The hyperfine ground state of a copper complex with 21 nuclei

A spin 1/2, S₁, has H = Σ A S₁·I (model values, MHz) with 1 × ⁶³Cu (I = 3/2, A = 24), 2 × ³⁵Cl (I = 3/2, A = 10), 4 × ¹⁴N (I = 1, A = 8), 4 × ³⁵Cl (I = 3/2, A = 5), 8 × ¹H (I = 1/2, A = 1) and 2 × ¹⁴N (I = 1, A = −15). Bound the lowest energy E₀.

Bounds are rounded outwards (lower ones down, upper ones up), term by term in the sums for δ. Errors come from the printed bounds.

E₀ is at least the sum of the minima of H's parts, and for spins a ≤ b a dot product lies between −a(b+1) and ab. Nucleus by nucleus, E₀ ≥ −24×(1/2)×(3/2 + 1) − 2×10×(1/2)×(3/2 + 1) − 4×8×(1/2)×(1 + 1) − 4×5×(1/2)×(3/2 + 1) − 8×1×(1/2)×(1/2 + 1) − 2×15×(1/2)×1 = −133.

Call the groups' total spins S₂ to S₇. A star of bonds has no sign problem, so by Perron–Frobenius the ground state has each at its largest size, K = 3/2 for S₂, 2×3/2 = 3 for S₃, 4×1 = 4 for S₄, 4×3/2 = 6 for S₅, 8×1/2 = 4 for S₆ and 2×1 = 2 for S₇. Lieb–Mattis gives its total spin, S = |3/2 + 3 + 4 + 6 + 4 − 2 − 1/2| = 16. The collinear state gives E₀ ≤ −(1/2)×(24×3/2 + 10×3 + 8×4 + 5×6 + 1×4 + 15×2) = −81, and group by group E₀ ≥ −24×(1/2)×(3/2 + 1) − 10×(1/2)×(3 + 1) − 8×(1/2)×(4 + 1) − 5×(1/2)×(6 + 1) − 1×(1/2)×(4 + 1) − 15×(1/2)×2 = −105.

Slice the couplings into nested layers, each with one coupling to a sum of spins S(…):
  14 S₁·S₂ ≥ −14×(1/2)×(3/2 + 1) = −17.5
  2 S₁·S(2,3) ≥ −2×(1/2)×(9/2 + 1) = −5.5
  3 S₁·S(2,3,4) ≥ −3×(1/2)×(17/2 + 1) = −14.25
  4 S₁·S(2,3,4,5) ≥ −4×(1/2)×(29/2 + 1) = −31
  S₁·S(2…6) ≥ −1×(1/2)×(37/2 + 1) = −9.75
  −15 S₁·S₇ ≥ −15×(1/2)×2 = −15
So E₀ ≥ −93.

The negative couplings give at least −15, and the positive ones can be treated better. For spin 1/2 and A > 0 the ground state has every group up and the central spin down, mixed with single flip-flops. Its energy is −ΣAK/2 − δ, where the secular equation reads δ = Σ A²K/(2ΣAK + 2δ − A). Here 2ΣAK = 264 and A²K = 24²×3/2 = 864, 10²×3 = 300, 8²×4 = 256, 5²×6 = 150, 1²×4 = 4. The right side falls with δ, so upper and lower bounds alternate, starting from half the largest A:
  δ ≤ 12 gives δ ≥ 864/264 + 300/278 + 256/280 + 150/283 + 4/287 ≥ 3.272 + 1.079 + 0.914 + 0.53 + 0.013 = 5.808
  δ ≥ 5.808 gives δ ≤ 864/251.616 + 300/265.616 + 256/267.616 + 150/270.616 + 4/274.616 ≤ 3.434 + 1.13 + 0.957 + 0.555 + 0.015 = 6.091
  δ ≤ 6.091 gives δ ≥ 864/252.182 + 300/266.182 + 256/268.182 + 150/271.182 + 4/275.182 ≥ 3.426 + 1.127 + 0.9545 + 0.5531 + 0.0145 = 6.0751
  δ ≥ 6.0751 gives δ ≤ 864/252.1502 + 300/266.1502 + 256/268.1502 + 150/271.1502 + 4/275.1502 ≤ 3.4266 + 1.1272 + 0.9547 + 0.5532 + 0.0146 = 6.0763
So E₀ ≥ −15 − (264/4 + 6.0763) = −87.0763.

From above, couple spins of sizes a and b to c (a ⊗ b → c), step by step. In a coupled state Sᵢ acts as gᵢS(X) (projection theorem), with g = 1 at first. Joining X to Y adds the energy G times the product S(X)·S(Y), where G = Σ A gᵢgⱼ over the bonds between them:
  Align S(1,7) to 5/2: g = 1/5 for spin 1/2 and 4/5 for spin 2, inner bonds −15×1 = −15.
  Align S(2,3,4,5) to 29/2: g = 3/29 for spin 3/2, 6/29 for spin 3, 8/29 for spin 4 and 12/29 for spin 6.
  S(1,7) with S(2,3,4,5), 5/2 ⊗ 29/2 → 12: product (156 − 8.75 − 224.75)/2 = −38.75, G = 24×(3/29)×(1/5) + 10×(1/5)×(6/29) + 8×(1/5)×(8/29) + 5×(1/5)×(12/29) = 256/145, energy −1984/29; g scales by (8.75 − 38.75)/156 = −5/26 and 31/26.
  S(1…5,7) with S₆, 12 ⊗ 4 → 16: product (272 − 156 − 20)/2 = 48, G = 1×(−1/26) = −1/26, energy −24/13.
So E₀ ≤ −15 − 1984/29 − 24/13 < −85.259, with S = 16.

Diagonalizing 370 states certifies −86.846 ≤ E₀ ≤ −86.845 MHz. Measured from the upper end, and relative to the 5.845 that it gains below the collinear state, the errors are 790% for nuclei, 311% for groups, 105% for layers, 4.0% for δ and 27% for the coupled state. At total Sᶻ = 16, ⟨Sᶻ⟩ ≈ −0.453 for S₁, 1.439 for S₂, 2.952 for S₃, 3.952 for S₄, 5.962 for S₅, 3.998 for S₆ and −1.851 for S₇, which add up to it apart from rounding.